Pairing of 31 active neutrons in the orbits below ²⁰⁸Pb: quasi-spin bounds

Above a frozen core, the model keeps six levels (h9/2, f7/2, i13/2, p3/2, f5/2, p1/2) at ε = 0, 1.1, 1.8, 2.5, 2.8, 3.4 MeV, with room for 5, 4, 7, 2, 3, 1 time-reversed pairs. Of the 31 neutrons, one in h9/2 stays unpaired (seniority 1), and its fixed energy 0 is left out. With p_j pairs in level j, and S₊ = Σ S_j₊ creating a pair in any state,
H = 2.2 p₂ + 3.6 p₃ + 5 p₄ + 5.6 p₅ + 6.8 p₆ − G S₊S₋, G = 0.15 MeV.
Bound the lowest energy E in this sector.

Bounds are rounded outwards (lower ones down, upper ones up), and the terms that go into them to the safe side. Gaps come from the printed numbers, unless stated otherwise.

Blocking leaves Ω = 4, 4, 7, 2, 3, 1 places for 15 pairs. The levels are quasi-spins 2, 2, 7/2, 1, 3/2, 1/2, with S_j₊S_j₋ = p_j(Ω_j − p_j + 1). The Fermi sea p = (4, 4, 7, 0, 0, 0) gives E ≤ 34 − 0.15·(4·1 + 4·1 + 7·1) = 31.75. The total quasi-spin is ≤ 21/2, so its Casimir gives S₊S₋ ≤ 15·7 = 105 and E ≥ 34 − 0.15·105 = 18.25. The state φ that attains 105 fills each level to 5/7, and has energy (5/7)·67.6 − 15.75 ≤ 32.54.

Pair vibrations (RPA). Close the lowest three levels, with 15 pairs and energy 34. Let b = S_j₋/√Ω_j above and S_j₊/√Ω_j below. Then b†b is at most the number of excitations and [b, b†] ≤ 1, so Bogoliubov's sum of squares for true bosons, if stable, still bounds H from below. Give the bosons the coupling 0.056, and bound the other 0.094 of G by the Casimir. The modes solve
4/z + 4/(z − 2.2) + 7/(z − 3.6) + 2/(5 − z) + 3/(5.6 − z) + 1/(6.8 − z) = 1/0.056.
At z = 4.374 the left side is at most 0.915 + 1.840 + 9.044 + 3.195 + 2.447 + 0.413 < 1/0.056, so this chemical potential is stable, and the roots below that are ≤ 0.193, 2.4 and 4.374. Their shifts from the closed levels give the zero-point energy, so E ≥ 34 − (0.193 − 0) − (2.4 − 2.2) − (4.374 − 3.6) − 0.094·105 ≥ 22.96.

Cauchy–Schwarz. Here the hole ordering S₊S₋ = S₋S₊ + 9 does better. With weights w = 0.1, 0.15, 0.29, 0.15, 0.21, 0.1 of sum 1, S₋S₊ ≤ Σ S_j₋S_j₊/w_j, so H ≥ Σ f_j(p_j) − 1.35 with convex f_j:
f₁ = −(0.15/0.1)(p + 1)(4 − p), increments −3.00, 0, 3.00, 6.00
f₂ = 2.2 p − (0.15/0.15)(p + 1)(4 − p), increments 0.20, 2.20, 4.20, 6.20
f₃ = 3.6 p − (0.15/0.29)(p + 1)(7 − p), increments 1.01, 2.05, 3.08, 4.12, 5.15, 6.19, 7.22
f₄ = 5 p − (0.15/0.15)(p + 1)(2 − p), increments 5.00, 7.00
f₅ = 5.6 p − (0.15/0.21)(p + 1)(3 − p), increments 4.89, 6.31, 7.74
f₆ = 6.8 p − (0.15/0.1)(p + 1)(1 − p), increments 8.30
The 15 smallest increments end at 6.19 (next: 6.20) and give p = (4, 3, 6, 1, 1, 0), so E ≥ 0 + 2.6 + 17.979 + 3 + 2.742 − 1.5 − 1.35 ≥ 23.47.

Two-level pieces. Write H as a sum of five pieces, each with one step of the spectrum and a share of G, so that E is at least the sum of their minima. With q pairs above level k, a piece is tridiagonal in q, for two quasi-spins that Perron–Frobenius makes maximal.
k | piece | quasi-spins | q | lowest ≥
1 | 2.2 q − 0.0075 S₊S₋ | 2, 17/2 | 11 to 15 | 23.585
2 | 1.4 q − 0.045 S₊S₋ | 4, 13/2 | 7 to 13 | 6.642
3 | 1.4 q − 0.069 S₊S₋ | 15/2, 3 | 0 to 6 | −2.684
4 | 0.6 q − 0.027 S₊S₋ | 17/2, 2 | 0 to 4 | −1.660
5 | 1.2 q − 0.0015 S₊S₋ | 10, 1/2 | 0 to 1 | −0.136
Piece 1 has diagonal (23.5925, 25.815, 28.0675, 30.35, 32.6625) and off-diagonal −0.0075·(√288, √390, √336, √180). Shifted by −23.585, its pivots are 0.00750, 0.0700, 4.17, 6.76, 9.1 > 0.
Piece 4 has diagonal (−1.215, −1.02, −0.717, −0.306, 0.213) and off-diagonal −0.027·(√180, √336, √390, √288). Shifted by 1.660, its pivots are 0.445, 0.345, 0.233, 0.135, 0.32 > 0.
Piece 5 has diagonal (−0.135, 1.0515) and off-diagonal −0.0015·(√90). Shifted by 0.136, its pivots are 0.00100, 0.99 > 0.
Summing all five, E ≥ 25.74.

Barta. No off-diagonal element of H is positive, so E is at least the least local energy Hψ/ψ of any ψ > 0. With the amplitude Π x_j^p_j on each placement of the 15 pairs, Hψ/ψ = Σ 2ε_j p_j − G[15 + (Σ p_j/x_j)(Σ (Ω_j − p_j) x_j)]. For x = 1, 0.701, 0.508, 0.262, 0.239, 0.185, the five lowest of the 254 fillings p and the highest are
(4, 4, 1, 2, 3, 1): 46 − 0.15·(15 + 37.266·3.048) ≥ 26.71
(4, 4, 2, 2, 3, 0): 42.8 − 0.15·(15 + 33.83·2.725) ≥ 26.72
(4, 4, 7, 0, 0, 0): 34 − 0.15·(15 + 23.486·1.426) ≥ 26.72
(4, 4, 5, 2, 0, 0): 36.8 − 0.15·(15 + 27.183·1.918) ≥ 26.72
(0, 2, 7, 2, 3, 1): 63.2 − 0.15·(15 + 42.224·5.402) ≥ 26.73
(1, 4, 7, 0, 2, 1): 52 − 0.15·(15 + 34.26·3.763) ≥ 30.41
So E ≥ 26.71.

The projected BCS state (S₁₊ + 0.63 S₂₊ + 0.41 S₃₊ + 0.24 S₄₊ + 0.19 S₅₊ + 0.12 S₆₊)¹⁵|blocked⟩/15! has a squared norm of about 7.42×10⁻⁶, the t¹⁵ coefficient of (1 + t)⁴ (1 + 0.3969 t)⁴ (1 + 0.1681 t)⁷ (1 + 0.0576 t)² (1 + 0.0361 t)³ (1 + 0.0144 t). It has ⟨p⟩ ≈ 3.81, 3.55, 5.33, 1.00, 1.13, 0.186 and, from unrounded values, Σ 2ε_j⟨p_j⟩ ≤ 39.5838 and ⟨S₊S₋⟩ ≥ 79.3557, so E ≤ 39.5838 − 0.15·79.3557 ≤ 27.681. Barta's least and greatest local energies Hψ/ψ for a converged ψ > 0 (254 components, 20 ms) give 27.668 ≤ E ≤ 27.669, with ⟨p⟩ ≈ 3.81, 3.55, 5.37, 0.987, 1.09, 0.192. That upper bound is a gain of 4.081 MeV on the sea, of which this projected state misses 0.29%.

The column G = 0.15 gives the gap from each lower bound above to 27.669, as a share of that gain. The other two use their own gains, and retuned, unrounded bounds.
method | G = 0.0375 | G = 0.15 | G = 0.6 | time
Casimir | 4772% | 231% | 31% | <1 ms
bosons | 9.7% | 115% | 20% | 0.1 s
Cauchy–Schwarz | 852% | 103% | 37% | 70 ms
two-level pieces | 194% | 47% | 2.7% | 0.1 s
Barta | 332% | 23% | 0.89% | 40 ms